Contact forces on a line: energy bounds for AAAABC with masses 1 : 4 : 1

Particles on a continuous line, at zero total momentum, have H = Σpᵢ²/2mᵢ − Σgᵢⱼ δ(xᵢ − xⱼ), with ħ = 1, masses m_A = 1, m_B = 4 and m_C = 1, and couplings g_AA = 1, g_AB = 2, g_AC = 3 and g_BC = 0. Like particles are bosons. Bound the bottom E of the spectrum of AAAABC, and test its stability.

Bounds given as decimals are rounded outwards (lower ones down, upper ones up), and decimal values of ε down. Percentages come from the printed numbers.

Pairs. If the kinetic energy is shared out as Σaᵢⱼpᵢⱼ², with pᵢⱼ conjugate to xᵢ − xⱼ, each attractive pair contributes at least −g²/4a. With μ the reduced mass, the naive a = 1/(10μ) drops the pairs' overall motion, and Hall and Post's a = (mᵢ + mⱼ)/(2μΣm) does not. Their optimized version also mixes spectators' momenta into each pᵢⱼ (particles are numbered alphabetically). Percentages are gaps to the best upper bound, relative to its size.
The attractive pairs AA, AB and AC get a = (1/5, 1/8, 1/5) and E ≥ 6 × (−5/4) + 4 × (−8) + 4 × (−45/4) = −169/2 (160%), or a = (2/9, 25/72, 2/9) and E ≥ 6 × (−9/8) + 4 × (−72/25) + 4 × (−81/8) ≥ −58.77 (81%). With p₁₂ = (p₁ − p₂)/2, p₁₅ = (p₁ − p₅)/2 − (7/30)(p₂ + p₃ + p₄) − (5/36)p₆ and p₁₆ = (p₁ − p₆)/2 − (19/226)(p₂ + p₃ + p₄) − (1/113)p₅, the shares can be a = (0.17425, 0.29657, 0.48736), rounded down, and E ≥ −40.57 (25%).

Orderings. Cut space into the orderings of the particles, and split each contact's g into shares y and y′ for the two orderings that meet there. In one ordering, give the particles numbers u that step up by y from left to right. Completing the squares |∂ᵢΨ + 2mᵢuᵢΨ|², with Σmu shifted to 0, absorbs those shares and leaves the energy ε = −2[Σmu² − (Σmu)²/Σm], so E ≥ min ε. One choice is y = g/2. Another is Barta's, 2mᵢuᵢ = −∂ᵢ ln ψ for ψ = exp(−Σκᵢⱼ|xᵢ − xⱼ|) with κ = μg, and then ε is ψ's local energy. Mirror images are counted together.
Here κ = 1/2 (AA), 8/5 (AB), 3/2 (AC) and 0 (BC).
ordering | ε for y = g/2 | 2mu from ψ | its ε
AAAABC | −145/9 | −23/5, −18/5, −13/5, −8/5, 32/5, 6 | −1121/25
AAAACB | −25 | −23/5, −18/5, −13/5, −8/5, 6, 32/5 | −1121/25
AAABAC | −259/9 | −23/5, −18/5, −13/5, 16/5, 8/5, 6 | −41
AAABCA | −17 | −23/5, −18/5, −13/5, 16/5, 3, 23/5 | −184/5
AAACAB | −655/9 | −23/5, −18/5, −13/5, 3, 7/5, 32/5 | −776/25
AAACBA | −193/9 | −23/5, −18/5, −13/5, 3, 16/5, 23/5 | −184/5
AABAAC | −29 | −23/5, −18/5, 0, 3/5, 8/5, 6 | −913/25
AABACA | −427/9 | −23/5, −18/5, 0, 3/5, 3, 23/5 | −808/25
AABCAA | −169/9 | −23/5, −18/5, 0, 0, 18/5, 23/5 | −853/25
AACAAB | −65 | −23/5, −18/5, 0, 2/5, 7/5, 32/5 | −581/25
AACABA | −559/9 | −23/5, −18/5, 0, 2/5, 16/5, 23/5 | −29
ABAAAC | −271/9 | −23/5, −16/5, −2/5, 3/5, 8/5, 6 | −157/5
ABAACA | −49 | −23/5, −16/5, −2/5, 3/5, 3, 23/5 | −136/5
ACAAAB | −463/9 | −23/5, −3, −3/5, 2/5, 7/5, 32/5 | −536/25
BAAAAC | −289/9 | −32/5, −7/5, −2/5, 3/5, 8/5, 6 | −641/25
Halving is limited by AAACAB, where u = (0, 1/2, 1, 5/2, 4, 5) and E ≥ −2[247/2 − 28²/9] = −655/9 (124%). Barta's choice is limited by AAAABC, and gives E ≥ −1121/25 (38%).

Best shares. Maximizing min ε, with y + y′ ≥ g at each contact, is a convex problem, whose solution is rounded here. The last column compares its multipliers with the orderings' probabilities in the best one-term trial state, each rounded so that they add up to 1.
ordering | y | ε | probability
AAAABC | 0.5, 0.5, 0.5, 1.397, 1.506 | −32.77 | 0.050 / 0.040
AAAACB | 0.5, 0.5, 0.5, 2.903, −1.506 | −32.77 | 0.037 / 0.031
AAABAC | 0.5, 0.5, 1.404, 0.603, 1.74 | −32.76 | 0.077 / 0.061
AAABCA | 0.5, 0.5, 1.538, 0.76, 1.26 | −32.77 | 0.085 / 0.077
AAACAB | 0.5, 0.5, 2.07, 0.097, 0.236 | −32.77 | 0.041 / 0.043
AAACBA | 0.5, 0.5, 2.413, −0.76, 1.764 | −32.76 | 0.076 / 0.070
AABAAC | 0.5, 1.435, 0.596, 0.5, 1.941 | −32.76 | 0.086 / 0.077
AABACA | 0.5, 1.554, 0.462, 1.144, 1.059 | −32.78 | 0.098 / 0.098
AABCAA | 0.5, 1.657, 0, 1.856, 0.5 | −32.76 | 0.095 / 0.094
AACAAB | 0.5, 1.369, 0.93, 0.5, 0.321 | −32.75 | 0.043 / 0.054
AACABA | 0.5, 1.595, 0.587, 0.343, 1.679 | −32.78 | 0.082 / 0.089
ABAAAC | 1.479, 0.565, 0.5, 0.5, 2.112 | −32.76 | 0.071 / 0.073
ABAACA | 1.583, 0.446, 0.5, 1.405, 0.888 | −32.76 | 0.082 / 0.092
ACAAAB | 0.727, 1.631, 0.5, 0.5, 0.417 | −32.76 | 0.042 / 0.056
BAAAAC | 0.521, 0.5, 0.5, 0.5, 2.273 | −32.76 | 0.035 / 0.045
So E ≥ −32.78, and with six decimals in y, E ≥ −32.77 (0.83%, 0.1 s).

Upper bounds. The state exp(−Σ c × gap between neighbours) is continuous if each rate c depends only on the two groups that the gap separates, and an ordering then has weight Π1/c, as does its mirror image.
Barta's ψ has c = 23/5 (A|AAABC), 32/5 (B|AAAAC), 6 (C|AAAAB), 41/5 (AA|AABC), 39/5 (AB|AAAC), 38/5 (AC|AAAB), 62/5 (BC|AAAA), 54/5 (AAA|ABC) and 41/5 (AAB|AAC), and the weighted mean of its ε gives E ≤ −32.02. Rates (4.6, 7.5, 5.8, 8.1, 8.6, 7.8, 12, 11, 8.7) give −32.31, and a sum of six such terms gives −32.50 (11 s).

Result. The same method bounds the fragments, whose energies are the break-up thresholds. For the whole cluster, −32.77 ≤ E ≤ −32.50. The thresholds obey E(AAABC) ≥ −20.67, E(AAAAC) ≥ −17.79, E(AAAAB) ≥ −13.58 and E(AAAC) + E(AB) ≥ −12.52, and the rest are no lower than the last, so AAAABC is stable by at least 11.